Completing the square for HeH₄⁵⁺ as a piece of the face-centred cubic lattice

Nuclei 1–5, of charges 1, 1, 2, 1, 1, are fixed at (0,1,1), (1,0,1), (2,0,0), (3,0,1) and (4,1,1), in units of 0.8/√2. An electron in ℝ³, at distances r₁, …, r₅ from them, has H = −½Δ − 1/r₁ − 1/r₂ − 2/r₃ − 1/r₄ − 1/r₅ in atomic units. We bound its ground energy E from below by an inequality that holds point by point.

Bounds are rounded outwards (lower ones down, upper ones up), and the proved floor on W also leaves a small margin. Gaps, and the percentages of them closed, come from the printed numbers.

For any real vector field F, ‖∇ψ + Fψ‖² ≥ 0 shows that E is at least the infimum of W = V + ½div F − ½|F|², V being H's potential. With unit vectors uᵢ pointing away from the nuclei, div uᵢ = 2/rᵢ. So F = u₁ + u₂ + 2u₃ + u₄ + u₅ cancels V exactly, but reaches |F| = 6 far away and proves only E ≥ −18.

The point group Cs makes the sites within {1,5} and {2,4} equivalent. The distances are
site | to 1 | to 2 | to 3 | to 4 | to 5
1 | 0 | 0.8 | 1.39 | 1.79 | 2.26
2 | 0.8 | 0 | 0.8 | 1.13 | 1.79
3 | 1.39 | 0.8 | 0 | 0.8 | 1.39

Keep those cusps but let F = Σ fᵢuᵢ weaken with tᵢ = rᵢ/(rᵢ + 1). Then V + ½div F = Σ [(fᵢ − Zᵢ)/rᵢ + ½uᵢ·∇fᵢ], Zᵢ being the charges. Tuning the coefficients, and then searching among round ones nearby, gives
f₁ = 1 + 0.5t₁ − 3t₁² + t₁t₂ + 0.5t₁t₄ − 1.5t₁t₅,
f₂ = 1 − 2.5t₂ − 3t₂² + 3.5t₂t₁ + t₂t₃ + 0.5t₂t₅,
f₃ = 2 − 5t₃ − 3.5t₃² + 2t₃(t₁+t₅) + 4t₃(t₂+t₄),
and the others by symmetry. Far away every t is 1, so Σ fᵢ = 2×(−1.5) + 2×0.5 + 5.5 = 3.5 and W = −6.125. At some nearer points, in floating point, with W from the two rounded columns before it:
point | all tᵢ | all fᵢ | V + ½div F | ½F² | W
centroid | 0.54 0.38 0.34 0.38 0.54 | 0.26 0.56 1.68 0.56 0.26 | −4.901 | 1.298 | −6.199
midway 1–2 | 0.29 0.29 0.51 0.59 0.67 | 0.78 0.57 1.29 0.24 0.20 | −4.608 | 1.133 | −5.741
midway 2–3 | 0.51 0.29 0.29 0.47 0.61 | 0.26 0.72 1.79 0.41 0.10 | −4.916 | 0.688 | −5.604
midway 2–4 | 0.56 0.36 0.36 0.36 0.56 | 0.18 0.64 1.59 0.64 0.18 | −4.851 | 1.274 | −6.125
midway 1–3 | 0.41 0.29 0.41 0.55 0.64 | 0.54 0.66 1.58 0.29 0.15 | −4.718 | 1.260 | −5.978
At a nucleus W stays finite, but can depend on the direction of approach: −4.74 ± 0.94 at 1, −5.80 ± 0.24 at 2 and −4.79 ± 0.91 at 3. The lowest value that a search finds is −6.388, at the distances 0.78, 0.27, 0.99, 1.4, 2.1 from the nuclei. Points prove nothing between them, so interval arithmetic covers space, up to symmetry, with about 90000 boxes, and proves W ≥ −6.4 in all of them and beyond. Hence E ≥ −6.4.

W is concave in the coefficients, so tuning them is a convex problem. The proved floors below come from unrounded coefficients, tuned with a penalty on their size and a margin far away to spare boxes; the last column is the optimum without those, on sample points and uncertified. If ten million boxes give no proof, the penalty is raised, and the table counts only the last try. Gaps are measured from the top of −6.017 ≤ E ≤ −6.004, which 11 Sturmian shells give in 1.2 s.
terms in fᵢ | coefficients | E ≥ | gap/(−E) | boxes | time | optimum
tᵢ | 3 | −8.72 | 45% | 3000 | 0.1 s | −8.69
up to tᵢ² | 6 | −7.6 | 27% | 20000 | 0.2 s | −7.53
up to tᵢ⁴ | 12 | −6.95 | 16% | 60000 | 0.5 s | −6.91
up to tᵢ², tᵢtⱼ | 16 | −6.34 | 5.6% | 200000 | 1.1 s | −6.31
up to tᵢ³, tᵢtⱼ | 19 | −6.23 | 3.8% | 400000 | 2.1 s | −6.22
up to tᵢ⁴, tᵢtⱼ, tᵢ²tⱼ, tᵢtⱼ² | 42 | −6.059 | 0.92% | 4000000 | 15 s | −6.055

From the optimum −7.53, two more powers of tᵢ close 41% of the gap, and the products tᵢtⱼ instead close 80%. Leaving out one product and its symmetric partners lowers the optimum −6.31 to −6.60 for t₂t₃ (0.8 apart), but widens the fourth row's optimal gap by under a fifth for t₁t₂ (0.8 apart), t₁t₃ (1.39 apart), t₁t₄ (1.79 apart), t₁t₅ (2.26 apart) or t₂t₄ (1.13 apart).